Rydberg blockade on a triakis tetrahedron, at detuning Δ = 1

Among 8 atoms, the blockaded pairs are the path 1–2–…–8, 1–4, 1–7, 2–4, 2–6, 2–7, 2–8, 3–6, 4–6, 4–7, 5–7, 6–8. No such pair may be doubly excited. In units of half the Rabi frequency, H = −Σ σˣᵢ − Δk on the allowed configurations, where k counts excited atoms and Δ = 1. Bound the lowest energy E₀.

Bounds, including those on Hψ/ψ, ⟨k⟩ and the cliques' levels, are rounded outwards (lower ones down, upper ones up). Widths come from the printed bounds.

Keeping the blockade only inside the cliques {1}, {2,6,7,8}, {3}, {4,5} enlarges the space, which can only lower the energy. Each clique is then a superatom whose drive grows as √size, with lowest level −(1 + √(1 + 4×4))/2 > −2.562, −(1 + √(1 + 4×2))/2 = −2 and −(1 + √(1 + 4×1))/2 > −1.619, so E₀ ≥ −2.562 − 2 − 2×1.619 = −7.8.

Off-diagonal elements are ≤ 0, so E₀ ≥ min Hψ/ψ for any ψ > 0 (Barta). The N(k) configurations with k excitations leave at most F(k) atoms free to be excited. Take ψ = 1ᵏ. Then Hψ/ψ (last column) is lowest for an excited set that leaves the most free:
k | N | such a set | its free atoms | F | −k − k − F ≥
0 | 1 | {} | {1…8} | 8 | −8
1 | 8 | {1} | {3,5,6,8} | 4 | −6
2 | 10 | {1,3} | {5,8} | 2 | −6
3 | 4 | {1,3,5} | {8} | 1 | −7
4 | 1 | {1,3,5,8} | {} | 0 | −8
So this ψ gives E₀ ≥ −8.00. From above, ψ = 2.1ᵏ weights the rows by N×4.41ᵏ ≈ 1, 35.3, 194, 343, 378. The unrounded weights give ⟨k⟩ ≥ 3.115, so E₀ ≤ −(1 + 2/2.1)⟨k⟩ ≤ −6.08.

Now let ψ be any function of k. Barta gives E₀ ≥ −6.64 if every ratio r(k) = ψ(k+1)/ψ(k) has F(k)r(k) ≤ 6.64 − k − k/r(k−1). Rounding each down:
  r(0) = 6.64/8 → 0.83
  r(1) = (6.64 − 1 − 1/0.83)/4 → 1.108
  r(2) = (6.64 − 2 − 2/1.108)/2 → 1.417
  r(3) = (6.64 − 3 − 3/1.417)/1 → 1.522
and finally 6.64 − 4 − 4/1.522 ≈ 0.012 ≥ 0. This is a tridiagonal eigenproblem with squared off-diagonals (k+1)F(k) = 8, 8, 6, 4. Rayleigh's upper bound replaces F(k) by its mean (k+1)N(k+1)/N(k), giving 8, 2²×10/8 ≈ 5.00, 3²×4/10 ≈ 3.60, 4²×1/4 ≈ 4.00.

Or each excited atom brings its own factor:
atoms | neighbours | factor | true occupation ≈
1, 3, 5, 8 | 1: {2,4,7} | 1.45 | 0.71
2, 4, 6, 7 | 2: {1,3,4,6,7,8} | 0.25 | 0.002
Of the 24 configurations, none is worse than the first of these three:
  none excited, all free: −4×1.45 − 4×0.25 ≥ −6.800
  {1,3,5,8} excited, none free: −4 − 4/1.45 ≥ −6.759
  {2,5} excited, none free: −2 − 1/0.25 − 1/1.45 ≥ −6.690
So E₀ ≥ −6.800, against −8.00 with one factor.

Barta's and Rayleigh's bounds, each optimized separately, with parameters counted after symmetry and widths relative to the 2.497 that driving provably gains below −4:
  ψ(k), from the two tridiagonal eigenvalues (4 parameters): [−6.6366, −6.1392], 20%
  a factor per excited atom (2 parameters): [−6.7661, −6.4952], 11%
  × a function of k (5 parameters): [−6.49786, −6.49699], 0.035%
  × a factor per free atom (6 parameters): [−6.497001, −6.497000], <0.001%
  eigenvector (all 24 configurations): [−6.497001, −6.497000]

Eigenvectors also give E₀ ≥ −5.8167 at Δ = 0.75 and −7.2308 at 1.25. By concavity in Δ, the ground state's ⟨k⟩ lies between 4(6.497 − 5.8167) = 2.7212 and 4(7.2308 − 6.497) = 2.9352.